Raising a lower bound a few operators at a time: 8 electrons in 7 orbitals of dimethylamine

Dimethylamine (C₂H₇N, SMILES CNC, with its heavy atoms numbered from the left). Bond lengths in Å: N–C3 1.45; C1–H5 1.10; N–H7 1.02. We keep 8 electrons in 7 localized RHF/def2-SVP orbitals, and freeze the other 18. Filled in the mean field: 1 = σ(N–C3), 2 = σ(N–H7), 3 = σ(C1–H5), 4 = sp(N). Empty: 5 = σ*(N–H7), 6 = σ*(C1–H5), 7 = σ*(N–C3).

Let a_p and b_p remove an up and a down electron from orbital p, and E_pq = a_p†a_q + b_p†b_q. Then H = Σ h_pq E_pq + ½ Σ (pq|rs) (E_pq E_rs − δ_qr E_ps) is defined by these rounded integrals, with h_pq = h_qp and (pq|rs) = (qp|rs) = (rs|pq). Any others are set to zero. That can drop small repulsion integrals. With that and the rounding, this H is only a model of the active space. Energies are in millihartree.
h11 = −4006, h22 = −3986, h33 = −2849, h44 = −3693, h55 = −2924, h66 = −2016, h77 = −2880, h12 = −202, h13 = −16, h14 = −88, h15 = −18, h16 = 35, h17 = −572, h23 = −9, h24 = −86, h25 = −560, h26 = 26, h27 = −33, h34 = 87, h35 = −8, h36 = −192, h37 = −7, h45 = −2, h46 = −141, h47 = −3, h56 = 3, h57 = 24, h67 = 7
(11|11) = 759, (11|22) = 474, (11|33) = 250, (11|44) = 525, (11|55) = 455, (11|66) = 255, (11|77) = 674, (22|22) = 767, (22|33) = 250, (22|44) = 528, (22|55) = 678, (22|66) = 256, (22|77) = 454, (33|33) = 695, (33|44) = 253, (33|55) = 239, (33|66) = 627, (33|77) = 237, (44|44) = 707, (44|55) = 508, (44|66) = 269, (44|77) = 503, (55|55) = 663, (55|66) = 245, (55|77) = 439, (66|66) = 620, (66|77) = 243, (77|77) = 660
(12|12) = 22, (14|14) = 38, (15|15) = 20, (17|17) = 167, (24|24) = 38, (25|25) = 168, (27|27) = 21, (36|36) = 151, (45|45) = 30, (46|46) = 11, (47|47) = 29, (57|57) = 20
(11|12) = 23, (11|14) = 11, (11|16) = −14, (11|17) = 54, (11|24) = −14, (11|25) = 117, (11|27) = 31, (11|36) = 28, (11|45) = −23, (11|46) = 36, (11|47) = 27, (22|12) = 28, (22|14) = −14, (22|15) = 28, (22|16) = −10, (22|17) = 120, (22|24) = 13, (22|25) = 49, (22|26) = −10, (22|36) = 30, (22|45) = 29, (22|46) = 37, (22|47) = −22, (33|14) = −13, (33|17) = 23, (33|24) = −12, (33|25) = 22, (33|46) = −31, (44|14) = 37, (44|15) = −12, (44|17) = 138, (44|24) = 35, (44|25) = 138, (44|36) = 39, (44|46) = 54, (44|57) = −25, (55|12) = 17, (55|15) = 19, (55|17) = 119, (55|25) = 22, (55|36) = 28, (55|45) = 22, (55|46) = 35, (55|47) = −13, (66|14) = −10, (66|17) = 29, (66|24) = −10, (66|25) = 27, (66|46) = −29, (77|12) = 14, (77|16) = −11, (77|17) = 25, (77|25) = 117, (77|27) = 23, (77|36) = 26, (77|45) = −15, (77|46) = 35, (77|47) = 22
(12|15) = 18, (12|17) = 12, (12|25) = 10, (12|27) = 18, (12|57) = 16, (14|17) = 12, (14|47) = 25, (15|27) = 15, (15|57) = 18, (17|25) = 58, (17|36) = 11, (17|46) = 16, (24|25) = 12, (24|45) = 25, (25|36) = 10, (25|46) = 16, (27|57) = 17, (34|36) = −13

E₀ is the lowest energy of this finite-basis H for 8 electrons with total spin 0. ⟨H⟩ is linear in the moments γ_pq = ⟨E_pq⟩ and Γ(pq|rs) = ⟨E_pq E_rs⟩ − δ_qr γ_ps, the spin-free one- and two-electron reduced density matrices (RDMs). As H is real, we can take the state to be real, with γ_pq = γ_qp and Γ(pq|rs) = Γ(rs|pq) = Γ(qp|sr). Minimizing ⟨H⟩ over all values of the moments that meet a chosen set of necessary conditions is a semidefinite program, and gives a lower bound (the variational 2-RDM method, or bootstrap).

Our operators are the excitations E_pq, the triplet excitations M_pq = √6 b_p†a_q, the singlet pairs S_pq = b_q a_p + b_p a_q, the triplet pairs T_pq = √6 a_q a_p, the hole pairs S† and T†, and c_p = √2 a_p and c†. The square roots only clear fractions. Averaging a state over all directions of its spin leaves γ and Γ unchanged, so we always do so, for trial states too. Then γ and Γ determine the averages of our operators' products. Normal ordering gives
⟨M_pq†M_rs⟩ = 3δ_pr γ_qs − Γ(qp|rs) − 2Γ(qs|rp)
⟨S_pq†S_rs⟩ = Γ(pr|qs) + Γ(ps|qr)
⟨T_pq†T_rs⟩ = Γ(pr|qs) − Γ(ps|qr)
For holes, add 2δ_pq w_rs + 2δ_rs w_pq − δ_ps w_rq − δ_rq w_ps to each Γ(pq|rs), where w = δ − γ.

The N-representability conditions that we impose are:
- Sum rules, two for the number of electrons and one for the total spin: Σ γ_pp = 8, Σ_r Γ(pq|rr) = 7γ_pq and Σ_r Γ(pr|rq) = −2γ_pq.
- Box bounds: 0 ≤ γ_pp ≤ 2, 0 ≤ Γ(pp|qq) ≤ 4, and any other γ is within ±1 and Γ within ±2.
- ⟨A†A⟩ ≥ 0 for each single operator A above.
- The square O†O has ⟨O†O⟩ ≥ 0 for every real combination O of the operators in a chosen basis, so that their moment matrix ⟨A†B⟩ is positive semidefinite. It has a block for each type of operator, and the constant 1 counts as type E. Complete blocks give the P (S, T), Q (S†, T†) and G (E, M) conditions.

This H is small enough to diagonalize, so we do that first. To make a trial state, we take the main kets of the exact lowest state, and optimize and round their amplitudes. This trial state, which we don't normalize, gives an upper bound. In its kets, pq creates the singlet pair a_p†b_q† + a_q†b_p†, and pp creates a_p†b_p†.
ψ = 500|11 22 33 44⟩ − 45|11 22 44 66⟩ − 45|11 33 44 55⟩ − 42|22 33 44 77⟩ − 9|11 22 33 55⟩ − 9|11 27 33 44⟩ − 8|11 22 33 77⟩ − 7|17 25 33 44⟩ − 6|11 22 33 46⟩ + 6|11 22 33 47⟩ − 6|11 26 33 44⟩ + 6|12 33 44 57⟩ + 4|11 22 35 44⟩ + 4|11 22 37 44⟩ − 4|11 24 33 55⟩ − 4|11 25 33 46⟩ − 4|11 33 44 77⟩ + 4|11 44 55 66⟩ − 4|14 22 33 77⟩ − 4|17 22 33 46⟩ − 4|22 33 44 55⟩ + 4|22 44 66 77⟩ + 4|33 44 55 77⟩ + 3|11 22 33 45⟩ − 3|11 22 33 66⟩ − 3|12 33 44 55⟩ + 2|11 22 34 66⟩ − 2|11 25 36 44⟩ − 2|12 33 44 77⟩ − 2|15 22 33 44⟩ − 2|17 22 36 44⟩ + |17 25 44 66⟩
Its energy is U ≈ −17267.063, and its correlation energy, counted from its first ket, is 51. The orbitals hold 1.98, 1.98, 1.98, 2.00, 0.02, 0.02 and 0.02 electrons. By the gap we mean U minus the lower bound, and by a gain or loss a rise or fall of the lower bound. We also solve with complete blocks beforehand, and use that bound and E₀ to judge our progress and decide when to stop.

We start from the 150 operators that come nearest to annihilating ψ, and add 5 by a quick search that, after each solve, takes the candidate with the highest estimated gain per operator. That gives this basis:
Block E: all but the constant, E11, E22, E33, E44, E51, E53, E54, E61, E62, E63, E64, E73 and E74
Block M: all but M51, M52, M53, M54, M61, M62, M63, M64, M71, M72, M73 and M74
Block S: all but S11, S12, S13, S14, S22, S23, S24, S33 and S34
Block S†: all but S55†, S56†, S57†, S67† and S77†
Block T: all but T12, T13, T14, T23, T24 and T34
Block T†: all but T56†, T57† and T67†
Block c: c5, c6, c7
Block c†: c1†, c2†, c3†, c4†
The bound is then −17366.1.

At each step we look for single operators or small groups that would rule out the current minimizer, and shortlist them, mainly by cheap estimates that use ψ. We try each candidate by solving again, and keep the one that raises the bound most per operator. Those that we show or work through are picked afterwards: the winner, and a sample that favours large gains and violations. Choices are made before rounding, and ties or very near ties are broken arbitrarily. Gains, losses and computed bounds follow from the rounded gaps, so a very small gain or loss shows as zero. Moments, matrix entries, weights and other diagnostics are each rounded from unrounded values, so they can disagree in the last digits, or show as zero when small. Numbers are computed in floating point unless they are called proved. Proved bounds are rounded outwards, and the windows between them come from the printed numbers, as do percentages. By the minimizer we mean the optimal moments, taken near their analytic centre if they aren't unique.

In tables, O combines the new operators, and perhaps some already in the basis, so that its square has a negative average at the minimizer.

Steps 1 to 8, showing only what we keep:
step | gap | add | O | ⟨O†O⟩ | in ψ | gain
1 | 99.0 | S55† | S11† + 0.6 S55† | −3.4 | 1.4 | 49.2
2 | 49.8 | S77† | S11† + 0.2 S77† | −0.11 | 0.054 | 11.3
3 | 38.5 | S33 | S66 + 0.2 S33 | −0.091 | 0.049 | 11.1
4 | 27.41 | S57† | S12† + 0.1 S57† | −0.030 | 0.0078 | 4.05
5 | 23.36 | E63 | E17 + 0.7 E36 + 0.2 E71 + 0.16 E63 | −0.027 | 0.045 | 2.64
6 | 20.72 | E64 | E17 + 0.7 E25 + 0.1 E52 + 0.1 E64 + 0.1 E71 | −0.016 | 0.012 | 2.59
7 | 18.13 | E22 | E35 − 0.9 E26 − 0.8 E27 − 0.1 E22 | −0.052 | 0.019 | 1.94
8 | 16.19 | E11 | E77 − 0.9 E55 + 0.8 E11 − 0.8 E22 | −0.039 | 0.0085 | 4.11

The dual solution is a certificate: it writes ⟨H⟩ as the bound plus nonnegative terms, such as weighted squares. A term's slack is its value in ψ, so the slacks add up to the gap and show where the bound, or ψ, falls short. In a tight certificate, an operator's square can therefore have a large weight only if the operator nearly annihilates ψ. A certificate's split into squares isn't unique, so squares that we quote in different places can come from different splits.

Step 9. The gap is 12.08. We try 25 candidates, and show 10.
The off-diagonal moments that lower the minimizer's energy most, relative to ψ, are Γ(22|46) = −0.11 (−0.05 in ψ; coefficient 74 in ⟨H⟩, counting every term with this moment), Γ(11|46) = −0.11 (−0.05 in ψ; coefficient 72 in ⟨H⟩), Γ(25|25) = −0.204 (−0.178 in ψ; coefficient 168 in ⟨H⟩) and Γ(17|17) = −0.189 (−0.166 in ψ; coefficient 167 in ⟨H⟩).
add | O | ⟨O†O⟩ | in ψ | gain
E33 | E66 − 0.8 E55 + 0.7 E33 − 0.65 E22 − 0.5 E77 | −0.030 | 0.024 | 2.49
M52 | M25 + 0.3 M17 − 0.1 M52 | −0.0095 | 0.0091 | 0.78
M52, M71 | M17 + M25 − 0.1 M52 − 0.1 M71 | −0.089 | 0.0015 | 2.40
M74 | M47 − 0.4 M41 − 0.04 M74 | −0.0036 | 0.0045 | 0.20
S11 | S77 + 0.1 S11 | −0.021 | 0.0030 | 0.94
S22 | S55 + 0.1 S22 | −0.020 | 0.0028 | 0.81
S34 | S36 + 0.03 S34 | −0.00085 | 0.0018 | 0.20
S56† | S36† + 0.5 S34† − 0.3 S25† + 0.06 S56† | −0.0055 | 0.0055 | 0.45
T23 | T36 + 0.5 T25 − 0.05 T23 | −0.011 | 0.011 | 0.60
T57† | T25† + 0.03 T57† | −0.0042 | 0.0031 | 0.32
We keep E33, which counts the electrons in σ(C1–H5). The sum E33 + E66 counts the electrons in σ(C1–H5) and σ*(C1–H5) together, and that number fluctuates much less than its parts: its variance is 0.0015 in ψ, against 0.032 for E33 alone. The new certificate has E33 in the square of E66 + 0.87 E33 − 0.49 E77 − 0.48 E55 + …, with weight 118.

Step 10. The gap is 9.59. We try 28 candidates, and show 8.
Slack in each block or other part of the certificate, leaving out any that rounds to zero: E 4.0, M 2.3, S 0.4, S† 2.4, T† 0.5.
The minimizer has Γ(22|77) = 0.023 (0.033 in ψ) and Γ(22|27) = −0.056 (−0.035 in ψ; coefficient 0 in ⟨H⟩). For A = M22, B = M77 and C = M72,
⟨A†A⟩ = 3γ22 − 3Γ(22|22) = 0.0050
⟨A†B⟩ = −Γ(22|77) − 2Γ(27|72) = 0.0065, ⟨B†B⟩ = 3γ77 − 3Γ(77|77) = 0.022
⟨A†C⟩ = −3Γ(22|27) = 0.17, ⟨B†C⟩ = 3γ27 − 3Γ(27|77) = −0.17, ⟨C†C⟩ = 3γ22 − 2Γ(22|77) − Γ(27|72) = 5.90
So O = A − 0.5B − 0.04C has ⟨O†O⟩ = −0.0070, against 0.010 in ψ.
Adding M72 gains 0.43.
Other candidates:
add | O | ⟨O†O⟩ | in ψ | gain
E74 | E25 − 0.9 E47 − 0.7 E46 + 0.1 E52 − 0.05 E74 + 0.03 E71 | −0.0015 | 0.0043 | 0.11
M52, M71 | M17 + M25 − 0.1 M52 − 0.1 M71 | −0.091 | 0.0015 | 2.45
M53 | M33 − 0.3 M55 + 0.04 M53 | −0.0057 | 0.0067 | 0.29
M71 | M17 + 0.4 M25 + 0.4 M56 − 0.1 M71 | −0.018 | 0.021 | 0.96
S22 | S55 + 0.1 S22 + 0.04 S44 | −0.0088 | 0.0036 | 0.34
T23 | T36 − 0.04 T23 | −0.0067 | 0.0073 | 0.70
T56† | T25† + 0.9 T36† + 0.07 T56† | −0.023 | 0.019 | 0.94
We keep M52 and M71. To see why M17 and M71 go together, note that M17|22 33 44 77⟩ = −M71|11 22 33 44⟩. These kets have amplitudes −42 and 500 in ψ, so they cancel in M17 − 0.084 M71. Its square averages to 0.0014 in ψ, against 0.043 for M17 alone.

Step 11. The gap is 7.14. We try 27 candidates, and show 8.
Slack by part: E 3.6, M 1.1, S 0.6, S† 1.0, T 0.1, T† 0.7.
(a) The minimizer has γ26 = −0.08 (−0.02 in ψ; coefficient 52 in ⟨H⟩) and γ55 = 0.024 (0.020 in ψ). For A = T25†, B = T36† and C = T56†,
⟨A†A⟩ = 6 − 3γ22 − 3γ55 + Γ(22|55) − Γ(25|52) = 0.001
⟨A†B⟩ = Γ(23|56) − Γ(26|53) = 0.000, ⟨B†B⟩ = 6 − 3γ33 − 3γ66 + Γ(33|66) − Γ(36|63) = 0.001
⟨A†C⟩ = 3γ26 + Γ(25|56) − Γ(26|55) = −0.23, ⟨B†C⟩ = −3γ35 + Γ(35|66) − Γ(36|65) = −0.19, ⟨C†C⟩ = 6 − 3γ55 − 3γ66 + Γ(55|66) − Γ(56|65) = 5.90
So O = A + 0.8B + 0.06C has ⟨O†O⟩ = −0.023, against 0.014 in ψ.
Adding T56† gains 1.25.
(b) The minimizer has Γ(57|57) = −0.0075 (0.003 in ψ; coefficient 20 in ⟨H⟩), Γ(47|47) = −0.066 (−0.03 in ψ; coefficient 29 in ⟨H⟩), Γ(11|11) = 1.98, Γ(14|14) = 0.01, Γ(15|15) = −0.047, Γ(17|17) = −0.177, Γ(44|44) = 1.99, Γ(45|45) = −0.07, Γ(55|55) = 0.020 and Γ(77|77) = 0.0173. For O = S77 + 0.5 S55 + 0.1 S11 + 0.05 S44,
⟨O†O⟩ = 2Γ(77|77) + 0.5Γ(55|55) + 0.02Γ(11|11) + 0.005Γ(44|44) + 2Γ(57|57) + 0.4Γ(17|17) + 0.2Γ(47|47) + 0.2Γ(15|15) + 0.1Γ(45|45) + 0.02Γ(14|14) = 0.094 (diagonal) − 0.115 (cross terms) = −0.021, against 0.015 in ψ.
Adding S11 gains 0.40.
Gains from other candidates: M62 → 0.60; S11 and S22 → 0.70; S22 → 0.32; S34 → 0.02; S67† → 0.19; T23 → 0.78.
We keep T56†, which puts a triplet pair into σ*(N–H7) and σ*(C1–H5).

Step 12. The gap is 5.89. We try 29 candidates, and show 10.
(a) The minimizer has γ37 = 0.09 (0.02 in ψ; coefficient −14 in ⟨H⟩). For A = S36† and B = S67†,
⟨A†A⟩ = 2 − γ33 − γ66 + Γ(33|66) + Γ(36|63) = 0.0005
⟨A†B⟩ = −γ37 + Γ(36|67) + Γ(37|66) = −0.087, ⟨B†B⟩ = 2 − γ66 − γ77 + Γ(66|77) + Γ(67|76) = 1.97
So O = A + 0.04B has ⟨O†O⟩ = −0.0033, against 0.0024 in ψ.
Adding S67† gains 0.40.
(b) The minimizer has γ37 = 0.09 (0.02 in ψ; coefficient −14 in ⟨H⟩). For A = T36† and B = T67†,
⟨A†A⟩ = 6 − 3γ33 − 3γ66 + Γ(33|66) − Γ(36|63) = 0.001
⟨A†B⟩ = 3γ37 + Γ(36|67) − Γ(37|66) = 0.26, ⟨B†B⟩ = 6 − 3γ66 − 3γ77 + Γ(66|77) − Γ(67|76) = 5.91
So O = A − 0.04B has ⟨O†O⟩ = −0.010, against 0.0064 in ψ.
Adding T67† gains 0.70.
(c) The minimizer has Γ(57|57) = −0.009 (0.003 in ψ; coefficient 20 in ⟨H⟩), Γ(11|11) = 1.98, Γ(15|15) = −0.05, Γ(17|17) = −0.177, Γ(55|55) = 0.019 and Γ(77|77) = 0.016. For O = S77 + 0.5 S55 + 0.1 S11,
⟨O†O⟩ = 2Γ(77|77) + 0.5Γ(55|55) + 0.02Γ(11|11) + 2Γ(57|57) + 0.4Γ(17|17) + 0.2Γ(15|15) = 0.0320 + 0.0095 + 0.0396 − 0.0180 − 0.0708 − 0.0100 = −0.0177, against 0.015 in ψ.
Adding S11 gains 0.44.
Gains from other candidates: E44 → 0.24; E53 → 0.09; M54 → 0.06; M62 → 0.18; M72 → 0.11; S22 → 0.41; T23 → 0.15.
We keep T67†, which puts a triplet pair into σ*(C1–H5) and σ*(N–C3). Note that T36†|11 22 37 44⟩ = T67†|11 22 33 44⟩. These kets have amplitudes 4 and 500 in ψ, so they cancel in T36† − 0.008 T67†. Its square averages to 0.00038 in ψ, against 0.00075 for T36† alone.

Step 13. The gap is 5.19. We try 25 candidates, and show 8.
Terms with most slack, taking at most one from each block: the square of E22 + 0.98 E55 − 0.82 E21 + 0.76 E12 + … with weight 65 has 0.8; the square of S44† + 0.58 S11† + 0.45 S22† + 0.11 S17† + … with weight 95 has 0.6.
(a) The minimizer has Γ(57|57) = −0.0091 (0.003 in ψ; coefficient 20 in ⟨H⟩), Γ(22|22) = 1.98, Γ(24|24) = 0.01, Γ(25|25) = −0.187, Γ(27|27) = −0.031, Γ(44|44) = 1.99, Γ(45|45) = −0.07, Γ(47|47) = −0.06, Γ(55|55) = 0.018 and Γ(77|77) = 0.017. For O = S55 + 0.6 S77 + 0.1 S22 + 0.05 S44,
⟨O†O⟩ = 2Γ(55|55) + 0.72Γ(77|77) + 0.02Γ(22|22) + 0.005Γ(44|44) + 2.4Γ(57|57) + 0.4Γ(25|25) + 0.2Γ(45|45) + 0.24Γ(27|27) + 0.12Γ(47|47) + 0.02Γ(24|24) = 0.098 (diagonal) − 0.125 (cross terms) = −0.027, against 0.017 in ψ.
Adding S22 gains 0.43.
(b) The minimizer has Γ(26|33) = −0.09 (−0.05 in ψ; coefficient 0 in ⟨H⟩) and Γ(33|66) = 0.0009 (0.0024 in ψ). For A = T36, B = T37 and C = T23,
⟨A†A⟩ = Γ(33|66) − Γ(36|63) = 0.0014
⟨A†B⟩ = Γ(33|67) − Γ(36|73) = −0.003, ⟨B†B⟩ = Γ(33|77) − Γ(37|73) = 0.06
⟨A†C⟩ = Γ(23|36) − Γ(26|33) = 0.135, ⟨B†C⟩ = Γ(23|37) − Γ(27|33) = 0.17, ⟨C†C⟩ = Γ(22|33) − Γ(23|32) = 5.89
So O = A + 0.1B − 0.03C has ⟨O†O⟩ = −0.0024, against 0.0045 in ψ.
Adding T23 gains 0.11.
Gains from other candidates: E62 → 0.26; E74 → 0.15; M62 → 0.16; M72 → 0.14; S11 → 0.42; S11 and S22 → 0.81.
We keep S22, which takes a singlet pair from σ(N–H7). Note that S55|11 33 44 55⟩ = S22|11 22 33 44⟩. These kets have amplitudes −45 and 500 in ψ, so they cancel in S55 + 0.09 S22. Its square averages to 0.0024 in ψ, against 0.034 for S55 alone. The new certificate has S22 in the square of S55 + 0.26 S77 + 0.12 S45 + 0.1 S22 + …, with weight 42, and its cross terms with S22 supply 4.2 of the coefficient 21 of Γ(27|27) in ⟨H⟩.

Step 14. The gap is 4.76. We try 25 candidates, and show 7.
Slack by part: E 2.06, M 0.78, S 0.31, S† 0.72, T 0.11, T† 0.78.
Off the diagonal, the energy is lowered most by Γ(25|44) = −0.012 (0.000 in ψ; coefficient 276 in ⟨H⟩), Γ(11|27) = −0.12 (−0.07 in ψ; coefficient 62 in ⟨H⟩), Γ(11|25) = −0.010 (0.001 in ψ; coefficient 234 in ⟨H⟩) and Γ(11|46) = −0.071 (−0.046 in ψ; coefficient 72 in ⟨H⟩).
add | O | ⟨O†O⟩ | in ψ | gain
M62 | M66 + 0.1 M67 + 0.03 M62 | −0.0021 | 0.0046 | 0.16
M63 | M36 − 0.6 M27 + 0.4 M15 − 0.1 M63 | −0.010 | 0.0022 | 0.01
S11 | S77 + 0.9 S55 + 0.1 S11 + 0.1 S22 + 0.06 S44 | −0.028 | 0.0061 | 0.38
S23 | S36 − 0.2 S67 + 0.1 S37 + 0.03 S23 | −0.0012 | 0.0018 | 0.09
S56† | S36† + 0.8 S24† − 0.8 S25† − 0.6 S12† − 0.5 S34† + 0.05 S56† | −0.0020 | 0.0045 | 0.03
T23 | T36 + 0.1 T37 − 0.03 T23 | −0.0026 | 0.0045 | 0.13
T57† | T25† + 0.03 T57† + 0.02 T56† | −0.0052 | 0.0027 | 0.45
We keep T57†, which puts a triplet pair into σ*(N–H7) and σ*(N–C3). Note that T25†|11 27 33 44⟩ = T57†|11 22 33 44⟩. These kets have amplitudes −9 and 500 in ψ, so they cancel in T25† + 0.018 T57†. Its square averages to 0.0022 in ψ, against 0.0040 for T25† alone.

Step 15. The gap is 4.31. We try 25 candidates, and show 12.
(a) The minimizer has Γ(15|15) = −0.045 (−0.016 in ψ; coefficient 20 in ⟨H⟩), Γ(57|57) = 0.0011 (0.0034 in ψ; coefficient 20 in ⟨H⟩), Γ(17|17) = −0.175 (−0.166 in ψ; coefficient 167 in ⟨H⟩), Γ(11|11) = 1.98, Γ(12|12) = 0.01, Γ(22|22) = 1.98, Γ(25|25) = −0.186, Γ(27|27) = −0.021, Γ(55|55) = 0.0200 and Γ(77|77) = 0.0150. For O = S77 + 0.8 S55 + 0.1 S11 + 0.1 S22,
⟨O†O⟩ = 2Γ(77|77) + 1.28Γ(55|55) + 0.02Γ(11|11) + 0.02Γ(22|22) + 3.2Γ(57|57) + 0.4Γ(17|17) + 0.4Γ(27|27) + 0.32Γ(15|15) + 0.32Γ(25|25) + 0.04Γ(12|12) = 0.1348 (diagonal) − 0.1484 (cross terms) = −0.0136, against 0.0072 in ψ.
Adding S11 gains 0.46.
(b) The minimizer has Γ(26|37) = 0.022 (0.000 in ψ; coefficient 0 in ⟨H⟩) and Γ(22|77) = 0.037 (0.033 in ψ). For A = M36, B = M27 and C = M63,
⟨A†A⟩ = 3γ66 − 2Γ(33|66) − Γ(36|63) = 0.0497
⟨A†B⟩ = −2Γ(23|67) − Γ(27|63) = 0.0017, ⟨B†B⟩ = 3γ77 − 2Γ(22|77) − Γ(27|72) = 0.0119
⟨A†C⟩ = −3Γ(36|36) = 0.5355, ⟨B†C⟩ = −2Γ(26|37) − Γ(27|36) = −0.044, ⟨C†C⟩ = 3γ33 − 2Γ(33|66) − Γ(36|63) = 5.95
So O = A − 0.5B − 0.1C has ⟨O†O⟩ = −0.0010, against 0.0021 in ψ.
Adding M63 gains 0.01.
Gains from other candidates: the constant → 0.23; E44 → 0.23; E53 → 0.03; E54 → 0.18; M54 → 0.03; M62 → 0.11; M72 → 0.05; S23 → 0.07; S34 → 0.07; T23 and T34 → 0.21.
We keep S11, which takes a singlet pair from σ(N–C3). Note that S77|22 33 44 77⟩ = S11|11 22 33 44⟩. These kets have amplitudes −42 and 500 in ψ, so they cancel in S77 + 0.084 S11. Its square averages to 0.0020 in ψ, against 0.030 for S77 alone. The new certificate has S11 in the square of S77 + 0.51 S55 + 0.11 S27 + 0.09 S11 + …, with weight 40, and its cross terms with S11 supply 7.6 of the coefficient 20 of Γ(15|15) in ⟨H⟩.

Step 16. The gap is 3.85. We try 29 candidates, and show 8.
Terms with most slack: the square of E12 − 0.89 E21 + 0.8 E75 − 0.8 E57 + … with weight 39 has 0.5; the square of T25† − 0.82 T17† + 0.25 T45† − 0.17 T47† + … with weight 92 has 0.44; the square of S44† + 0.27 S11† + 0.2 S22† + 0.14 S46† + … with weight 110 has 0.26.
add | O | ⟨O†O⟩ | in ψ | gain
E74 | E47 − 0.7 E16 + 0.5 E45 + 0.04 E74 − 0.02 E11 − 0.02 E71 | −0.00092 | 0.0016 | 0.22
M62 | M66 − 0.5 M11 − 0.5 M22 − 0.3 M42 + 0.1 M67 + 0.03 M62 | −0.0023 | 0.0056 | 0.09
M63 | M17 + 0.9 M36 − 0.1 M63 − 0.1 M71 − 0.02 M52 | −0.0060 | 0.0050 | 0.01
S12, S14, S24 | S55 + 0.1 S22 − 0.03 S24 + 0.03 S44 − 0.02 S12 − 0.01 S14 | −0.0021 | 0.0022 | 0.25
S24 | S55 + 0.1 S22 − 0.03 S24 + 0.03 S44 + 0.01 S11 | −0.0013 | 0.0019 | 0.11
S56† | S11† + S14† + 0.07 S77† + 0.05 S56† | −0.0042 | 0.0055 | 0.04
T23, T34 | T36 − 0.02 T23 + 0.02 T34 | −0.0028 | 0.0026 | 0.22
T34 | T36 + 0.1 T46 + 0.02 T34 | −0.0015 | 0.0030 | 0.09
We keep E74, which moves an electron from sp(N) to σ*(N–C3).

Step 17. The gap is 3.63. We try 29 candidates, and show 8.
add | O | ⟨O†O⟩ | in ψ | gain
1 | E66 + 0.97 E33 + 0.1 E34 + 0.02 E64 − 1.95 | −0.00059 | 0.0014 | 0.19
E53 | E17 − 0.9 E25 − 0.05 E52 + 0.05 E71 + 0.02 E53 | −0.00066 | 0.0014 | 0.02
E54 | E45 + 0.7 E16 + 0.1 E55 + 0.05 E54 − 0.02 E52 | −0.0011 | 0.0032 | 0.23
M62 | M66 − 0.7 M11 − 0.7 M22 − 0.4 M42 + 0.04 M62 | −0.0037 | 0.0085 | 0.09
S14 | S77 + 0.8 S55 + 0.1 S11 + 0.08 S22 + 0.05 S44 − 0.03 S14 | −0.0011 | 0.0037 | 0.05
S24 | S55 + 0.1 S22 − 0.03 S24 + 0.03 S44 + 0.01 S11 | −0.0015 | 0.0019 | 0.12
S56† | S14† + 0.9 S11† + 0.07 S77† + 0.05 S56† | −0.0037 | 0.0053 | 0.04
T23, T34 | T36 − 0.02 T23 + 0.02 T34 | −0.0028 | 0.0026 | 0.23
We keep E54, which moves an electron from sp(N) to σ*(N–H7).

Step 18. The gap is 3.40. We try 29 candidates, and show 6.
Off the diagonal, the energy is lowered most by Γ(22|46) = −0.077 (−0.046 in ψ; coefficient 74 in ⟨H⟩), Γ(11|46) = −0.077 (−0.046 in ψ; coefficient 72 in ⟨H⟩) and Γ(25|44) = −0.008 (0.000 in ψ; coefficient 276 in ⟨H⟩).
add | O | ⟨O†O⟩ | in ψ | gain
1 | E66 + 0.97 E33 + 0.1 E34 + 0.02 E64 − 1.95 | −0.00062 | 0.0014 | 0.18
E51 | E25 + 0.35 E45 + 0.09 E52 + 0.04 E71 + 0.02 E64 − 0.015 E51 | −0.00018 | 0.00056 | 0.15
M62 | M66 − 0.6 M11 − 0.6 M22 − 0.3 M42 + 0.04 M62 | −0.0038 | 0.0077 | 0.09
M63 | M36 − 0.6 M27 − 0.1 M63 | −0.0044 | 0.0026 | 0.01
S14 | S77 + 0.8 S55 + 0.1 S11 + 0.08 S22 + 0.05 S44 − 0.03 S14 | −0.0012 | 0.0037 | 0.05
S34 | S36 + 0.1 S46 + 0.02 S34 | −0.00055 | 0.0014 | 0.08
We keep the constant.

Step 19. The gap is 3.22. We try 29 candidates.
Slack by part: E 1.50, M 0.43, S 0.19, S† 0.36, T 0.04, T† 0.70.
As a check, we then solve for each operator not yet in block E, with these gains: E44 → 0.00; E51 → 0.15; E53 → 0.04; E61 → 0.05; E62 → 0.15; E73 → 0.04.
And for each not yet in block M: M51 → 0.06; M53 → 0.03; M54 → 0.03; M61 → 0.03; M62 → 0.11; M63 → 0.02; M64 → 0.06; M72 → 0.04; M73 → 0.02; M74 → 0.03.
And for each not yet in block S: S12 → 0.05; S13 → 0.01; S14 → 0.05; S23 → 0.02; S24 → 0.05; S34 → 0.03.
And for each not yet in block S†: S56† → 0.02; S67† → 0.01.
And for each not yet in block T: T12 → 0.00; T13 → 0.00; T14 → 0.00; T23 → 0.06; T24 → 0.00; T34 → 0.06.
The best of these is also the best of our candidates. We keep E62, which moves an electron from σ(N–H7) to σ*(C1–H5).

Step 20. The gap is 3.07. We try 29 candidates, and show 8.
add | O | ⟨O†O⟩ | in ψ | gain
E51 | E27 + 0.94 E15 + 0.024 E22 + 0.02 E51 + 0.02 E72 − 0.014 E52 | −0.00026 | 0.0013 | 0.14
M51 | M25 − 0.3 M27 + 0.3 M45 − 0.09 M52 + 0.02 M51 − 0.02 M71 | −0.0012 | 0.00085 | 0.06
M62 | M66 − 0.6 M11 − 0.6 M22 − 0.4 M42 + 0.03 M62 | −0.0020 | 0.0063 | 0.07
M63 | M36 + 0.6 M17 − 0.09 M63 − 0.05 M71 | −0.0021 | 0.00076 | 0.04
M64 | M66 − 0.6 M44 − 0.3 M47 + 0.2 M41 + 0.03 M64 | −0.0015 | 0.0063 | 0.06
S14 | S77 + 0.6 S55 + 0.09 S11 + 0.06 S22 + 0.04 S44 − 0.03 S14 | −0.00086 | 0.0021 | 0.05
S56† | S24† − 0.8 S12† + 0.5 S36† + 0.2 S26† − 0.03 S57† + 0.02 S56† | −0.00032 | 0.0011 | 0.02
T23, T34 | T36 + 0.02 T34 − 0.01 T23 | −0.0013 | 0.0023 | 0.11
We keep E51, which moves an electron from σ(N–C3) to σ*(N–H7).

With 21 operators added, the bound is −17269.996 and the gap is 2.933. We stop here, because little is left to gain in this way.

Gains from completing one block: E → 0.133; M → 0.292; S → 0.153; S† → 0.045; T → 0.112.
Completing every block, which gives all of P, Q and G, would leave a gap of 2.420. Adding the T1 and T2 conditions as well, ⟨O†O + OO†⟩ ≥ 0 for every cubic O, would leave 0.350.

To see which of the first 18 choices still matter, we take each out of the final basis in turn:
operators | gain when added | loss if removed now
S55† | 49.2 | 1.63
S77† | 11.3 | 1.55
S33 | 11.1 | 0.34
S57† | 4.05 | 0.037
E63 | 2.64 | 4.14
E64 | 2.59 | 1.97
E22 | 1.94 | 0.17
E11 | 4.11 | 0.15
E33 | 2.49 | 0.84
M52, M71 | 2.45 | 2.28
T56† | 1.25 | 1.37
T67† | 0.70 | 0.78
S22 | 0.43 | 0.50
T57† | 0.45 | 0.58
S11 | 0.46 | 0.43
E74 | 0.22 | 0.22
E54 | 0.23 | 0.24
1 | 0.18 | 0.22

Call an orbital full if it holds over 1.5 electrons in ψ, empty if under 0.5, and otherwise half-full. This is what the bound loses when a whole class of operators is taken out of the basis, leaving aside the constant and any linear operators:
block | takes electrons from | puts them into | operators | loss
E | full | full | 15 | 7.24
E | empty | full | 12 | 77.6
E | full | empty | 9 | 68.5
E | empty | empty | 9 | 7.75
M | full | full | 16 | 0.33
M | empty | full | 12 | 2.47
M | full | empty | 2 | 2.28
M | empty | empty | 9 | 0.26
S | full, full | – | 4 | 1.35
S | empty, full | – | 12 | 0.12
S | empty, empty | – | 6 | 1.35
S† | – | full, full | 10 | 5.03
S† | – | empty, full | 12 | 0.39
S† | – | empty, empty | 4 | 4.22
T | empty, full | – | 12 | 0.000
T | empty, empty | – | 3 | 0.000
T† | – | full, full | 6 | 0.059
T† | – | empty, full | 12 | 2.73
T† | – | empty, empty | 3 | 2.03

The sum-of-squares certificate for the conditions that we chose, rounded to rational numbers and verified in exact arithmetic, proves E₀ ≥ −17269.996. These are some of its main squares:
weight | operator | slack
488 | E17 + 0.17 E25 − 0.13 E33 + 0.38 + … | 0.18
450 | E25 − 0.14 E55 − 0.13 E22 + 0.42 + … | 0.16
421 | E36 + 0.09 E63 − 0.06 E43 + … | 0.05
190 | E66 + 0.98 E33 − 0.26 E46 − 1.47 + … | 0.22
118 | S33† − 0.22 S34† + 0.09 S66† − 0.06 S36† + … | 0.01
48 | M25 + 0.44 M17 + 0.25 M55 + 0.23 M22 + … | 0.07
Since E17 puts an electron into the nearly full σ(N–C3), it nearly annihilates ψ, and its square averages to only 0.018 there.

With the trial state, we have proved −17269.996 ≤ E₀ ≤ −17267.062, a window of 2.934, or 5.8% of ψ's correlation energy. Our earlier diagonalization gave E₀ ≈ −17267.390, so the lower bound is off by 2.606 and the upper by 0.328.